Free energy of a lattice gas with plaquette interactions

Each site of the infinite square lattice is empty (0) or occupied (1). Every 2×2 block has Boltzmann weight 1 with one particle, just an adjacent pair, three particles or four particles; 2 with just a diagonal pair; and is otherwise forbidden. Bound κ = lim Z^(1/N), where Z sums these weights on a rectangle of N sites with free boundaries. The free energy per site is −kT ln κ.

Bounds are rounded outwards (lower ones down, upper ones up). Gaps and percentages come from the printed numbers.

Let λₙ and μₙ be the growth factors of Z per row on an open strip and on a cylinder, with rows of n sites. Building Z column by column instead uses a matrix S that is symmetric, because the weights are mirror symmetric. Rayleigh's principle for S, with half of a strip as trial vector, gives κ^(n−m) ≥ λₙ/λₘ for odd m < n, and tr Sⁿ gives κⁿ ≤ μₙ for even n (Calkin–Wilf).

Each growth factor is the top eigenvalue of a transfer matrix T. Rows equivalent under spatial symmetry form one class. Entry (i, j) sums the weights of all rows of class j that can follow one of class i. Rows that are forbidden, or that nothing can follow, are left out.

Strip of 1, on 0, 1: T = [1 1; 1 1], so λ₁ = 2.
Strip of 2, on 00, 01, 11: T = [0 2 1; 1 3 1; 1 2 1] has the characteristic factor x³ − 4x² − 2x + 1, so λ₂ ≈ 4.4027.
Cylinder of 2, joined both ways round, on 00, 01, 11: T = [0 2 1; 1 5 1; 1 2 1] has the characteristic factor x³ − 6x² + 3, so μ₂ ≈ 5.9142.
Strip of 3, on 000, 001, 010, 011, 101, 111: T = [0 0 1 2 1 1; 0 1 2 3 1 1; 1 4 1 2 4 1; 1 3 1 2 2 1; 1 2 4 4 1 1; 1 2 1 2 1 1] maps (17, 27, 42, 31, 43, 24) to (171, 271, 425, 312, 430, 242), so 430/43 ≤ λ₃ ≤ 425/42. Numerically, λ₃ ≈ 10.058.
Cylinder of 3, on 000, 001, 011, 111: T = [0 0 3 1; 0 4 6 1; 1 6 5 1; 1 3 3 1] has the characteristic factor x³ − 9x² − 26x − 1, so μ₃ ≈ 11.307.
Strip of 4, on 0000, 0001, 0010, 0011, 0101, 0110, 0111, 1001, 1011, 1111: T = [0 0 0 0 2 1 2 0 2 1; 0 0 1 1 3 2 3 0 2 1; 0 1 2 2 5 1 2 2 5 1; 0 1 2 2 3 1 2 1 3 1; 1 3 5 3 9 2 3 2 5 1; 1 4 2 2 4 1 2 4 4 1; 1 3 2 2 3 1 2 2 3 1; 0 0 4 2 4 4 4 0 2 1; 1 2 5 3 5 2 3 1 3 1; 1 2 2 2 2 1 2 1 2 1] maps (12, 19, 31, 22, 49, 33, 26, 30, 35, 20) to (273, 434, 710, 512, 1130, 755, 592, 690, 815, 459), so 273/12 ≤ λ₄ ≤ 815/35. Numerically, λ₄ ≈ 23.032.
Cylinder of 4, on 0000, 0001, 0011, 0101, 0111, 1111: T = [0 0 0 2 4 1; 0 1 4 5 7 1; 0 4 6 4 6 1; 1 10 8 17 10 1; 1 7 6 5 6 1; 1 4 4 2 4 1] maps (8, 20, 21, 56, 25, 14) to (226, 573, 594, 1592, 718, 398), so 226/8 ≤ μ₄ ≤ 718/25. Numerically, μ₄ ≈ 28.495.
Cylinder of 6, on 000000, 000001, 000011, 000101, 000111, 001001, 001011, 001111, 010101, 010111, 011011, 011111, 111111: T = [0 0 0 0 0 0 0 0 2 6 3 6 1; 0 0 0 1 1 0 8 4 5 12 6 9 1; 0 0 1 4 4 0 12 6 4 10 5 8 1; 0 1 4 6 6 4 28 8 17 27 9 12 1; 0 1 4 6 6 1 14 6 5 11 5 8 1; 0 0 0 8 2 8 40 8 8 18 18 12 1; 0 4 6 14 7 10 41 10 10 19 11 11 1; 0 4 6 8 6 4 20 7 4 10 6 8 1; 1 15 12 51 15 12 60 12 65 51 12 15 1; 1 12 10 27 11 9 38 10 17 23 8 11 1; 1 12 10 18 10 18 44 12 8 16 9 10 1; 1 9 8 12 8 6 22 8 5 11 5 8 1; 1 6 6 6 6 3 12 6 2 6 3 6 1] maps (14, 36, 38, 99, 46, 90, 100, 53, 282, 125, 106, 63, 35) to (2045, 5305, 5583, 14556, 6720, 13233, 14699, 7724, 41422, 18390, 15599, 9216, 5161), so 7724/53 ≤ μ₆ ≤ 5161/35. Numerically, μ₆ ≈ 146.92.

Each eigenvalue lies between a Rayleigh quotient and the largest ratio (Tv)ᵢ/vᵢ of a positive vector (Collatz–Wielandt), and what follows uses those enclosures unrounded, or the exact values. The table skips some odd n, takes the best m, and gives the least gap so far in ln κ over the estimated entropy, Δ ≈ 0.52 per site.
n | m | κ ≥ | κ ≤ | gap/Δ | time
2 | 1 | 2.2013 | 2.4320 | 19% | <0.01 s
3 | 1 | 2.2425 | – | 16% | <0.01 s
4 | 3 | 2.2899 | 2.3105 | 1.7% | <0.01 s
5 | 3 | 2.2914 | – | 1.6% | <0.01 s
6 | 5 | 2.2931 | 2.2971 | 0.34% | <0.01 s
8 | 7 | 2.2933 | 2.2944 | 0.092% | <0.01 s
10 | 9 | 2.29333 | 2.29365 | 0.027% | 0.01 s
12 | 11 | 2.293338 | 2.293439 | 0.0085% | 0.04 s
14 | 13 | 2.293338 | 2.293373 | 0.0029% | 0.2 s
16 | 15 | 2.293338 | 2.293351 | 0.0011% | 0.9 s

Parity matters here: μ₃^(1/3) = 2.244 is below κ. In ln κ, the row n = 4 lies 0.29% of Δ below the best lower bound and 1.4% above the best upper one, whereas the naive λ₄^(1/4) = 2.191 lies 8.8% below the lower.

Altogether 0.8300083 ≤ ln κ ≤ 0.8300141. Averaging each interaction independently, like Pauling, gives κ ≈ 2 × 17/16 = 2.1250, whose logarithm lies 15% of Δ below the lower bound.